Ground-state bootstrap of four capacitively coupled Josephson junctions

Superconducting islands 1, 2, 3 and 4 and the ground, 0, are joined by the junctions 1–0, 1–4 (area 2), 2–3 (area 0.5) and 3–0. A junction of the default area, 1, has capacitance C and Josephson energy 10, in units of e²/2C. A further capacitance 0.5C joins each of 1–2, 2–3 and 3–4. H = 4nᵀc⁻¹n + V, where c is the capacitance matrix in units of C, nⱼ = −i ∂/∂φⱼ counts Cooper pairs, with no cut-off, and
  V = −10 cos φ₁ − 10 cos φ₃ − 20 cos(φ₁ − φ₄) − 5 cos(φ₂ − φ₃).
Bound the ground energy E₀ on both sides.

Bounds, including derived ones, are rounded outwards (lower ones down, upper ones up). Gaps and growth factors come from the printed numbers.

Here c = [3.5, −0.5, 0, −2; −0.5, 1.5, −1, 0; 0, −1, 2.5, −0.5; −2, 0, −0.5, 2.5], so the charging energy is (104n₁² + 128n₁n₂ + 88n₁n₃ + 184n₁n₄ + 176n₂² + 168n₂n₃ + 136n₂n₄ + 104n₃² + 112n₃n₄ + 144n₄²)/37. The ground state is invariant under (φ₁, φ₂, φ₃, φ₄) → (−φ₁, −φ₂, −φ₃, −φ₄). For an angle θ, write i[H, θ] = 2κm with [θ, m] = i, and V′ = i[m, V]. The stationarity of m sin tθ is the recursion 2κt⟨m cos tθ m⟩ = ⟨V′ sin tθ⟩ − ½κt³⟨cos tθ⟩. For instance, at t = 1:
  θ = φ₁: κ = 104/37, m = (26n₁ + 16n₂ + 11n₃ + 23n₄)/26, V′ = (260 sin φ₁ + 110 sin φ₃ + 60 sin(φ₁ − φ₄) + 25 sin(φ₂ − φ₃))/26
    ⟨m cos θ m⟩ = (9620 − 2704⟨cos φ₁⟩ + 2220⟨cos φ₄⟩ − 9620⟨cos 2φ₁⟩ − 4070⟨cos(φ₁ + φ₃)⟩ + 4070⟨cos(φ₁ − φ₃)⟩ − 2220⟨cos(2φ₁ − φ₄)⟩ − 925⟨cos(φ₁ + φ₂ − φ₃)⟩ + 925⟨cos(φ₁ − φ₂ + φ₃)⟩)/10816
  θ = φ₁ − φ₄: κ = 64/37, m = 0.1875n₁ − 0.0625n₂ − 0.1875n₃ − 0.8125n₄, V′ = 1.875 sin φ₁ − 1.875 sin φ₃ + 20 sin(φ₁ − φ₄) + 0.625 sin(φ₂ − φ₃)
    ⟨m cos θ m⟩ = (5920 + 555⟨cos φ₄⟩ − 512⟨cos(φ₁ − φ₄)⟩ − 555⟨cos(2φ₁ − φ₄)⟩ + 555⟨cos(φ₁ + φ₃ − φ₄)⟩ − 555⟨cos(φ₁ − φ₃ − φ₄)⟩ − 5920⟨cos(2φ₁ − 2φ₄)⟩ − 185⟨cos(φ₁ + φ₂ − φ₃ − φ₄)⟩ + 185⟨cos(φ₁ − φ₂ + φ₃ − φ₄)⟩)/2048

For a real periodic F, H is the local energy ε = (H exp F)/exp F plus a positive form in the operators ∂ⱼ − ∂ⱼF. Take
  F = 1.1 cos φ₁ + 1.1 cos φ₃ + 2.1 cos(φ₁ − φ₄) + 0.7 cos(φ₂ − φ₃)
  ∂₁F = −1.1 sin φ₁ − 2.1 sin(φ₁ − φ₄)
  ∂₂F = −0.7 sin(φ₂ − φ₃)
  ∂₃F = −1.1 sin φ₃ + 0.7 sin(φ₂ − φ₃)
  ∂₄F = 2.1 sin(φ₁ − φ₄)
  ε = (−7360 − 6390 cos φ₁ − 385 cos φ₂ − 6390 cos φ₃ − 693 cos φ₄ + 1573 cos 2φ₁ + 1331 cos(φ₁ + φ₃) − 15140 cos(φ₁ − φ₄) − 1331 cos(φ₁ − φ₃) − 2665 cos(φ₂ − φ₃) + 1573 cos 2φ₃ + 693 cos(2φ₁ − φ₄) + 385 cos(φ₁ + φ₂ − φ₃) − 693 cos(φ₁ + φ₃ − φ₄) + 693 cos(φ₁ − φ₃ − φ₄) − 385 cos(φ₁ − φ₂ + φ₃) + 385 cos(φ₂ − 2φ₃) + 3528 cos(2φ₁ − 2φ₄) + 294 cos(φ₁ + φ₂ − φ₃ − φ₄) − 294 cos(φ₁ − φ₂ + φ₃ − φ₄) + 686 cos(2φ₂ − 2φ₃))/925
A sum of squares proves ε ≥ −34, so E₀ ≥ −34.

At level L, an operator O combines products of up to L of V's exponentials, and of up to L − 1 with one nⱼ. Every state has ⟨O†O⟩ ≥ 0, and the ground state is stationary and has ⟨O†[H, O]⟩ ≥ 0 too. The least and greatest ⟨H⟩ that they allow bound E₀, by exactly checked semidefinite duals. The gap is from the lower bound to the best trial energy, relative to the zero-point energy, E₀ − min V ≈ 13.4.

L | operators | lower, from ⟨O†O⟩ alone | lower | upper | gap | seconds
1 | 13 | −32.8 | −32.52 | none | 0.070 | 0.1
2 | 77 | −31.657 | −31.604 | −28.8 | 0.0013 | 32

Trial states give E₀ ≤ −25.9 (a product state) and E₀ ≤ −31.586 (all |nⱼ| ≤ 9). With constraints left out at level 2:

restriction | lower | distance from the best trial energy grows by
no new operator uses φ₁ | −31.83 | ×14
no new operator uses φ₁ − φ₄ | −31.79 | ×11
no new operator uses φ₃ | −31.83 | ×14

The constraints bound other means too. The last two columns are uncertified.

mean of | certified at level 2, with ⟨H⟩ ≤ the trial energy | an optimum of ⟨O†O⟩ ≥ 0 at level 1 | product state
cos φ₁ | [0.8146, 0.8198] | 0.82 | 0.89
cos(φ₁ − φ₄) | [0.8954, 0.8967] | 0.90 | 0.74
cos(φ₂ − φ₃) | [0.709, 0.735] | 0.73 | 0.48
cos φ₃ | [0.8146, 0.8198] | 0.82 | 0.83

O = 0.9 sin φ₁ − 0.9 sin φ₃ − 0.3 sin(φ₁ − φ₄) − sin(φ₂ − φ₃) has zero mean, ⟨O[H, O]⟩ ≤ 2.781 and ⟨O²⟩ ≥ 0.576, so E₁ − E₀ ≤ 4.829 (diagonalization gives 3.971). The harmonic approximation min V + ½Σω, with min V ≈ −45 and ω ≈ 4.45, 6.13, 8.64, 8.94, gives −30.92, which is provably too high.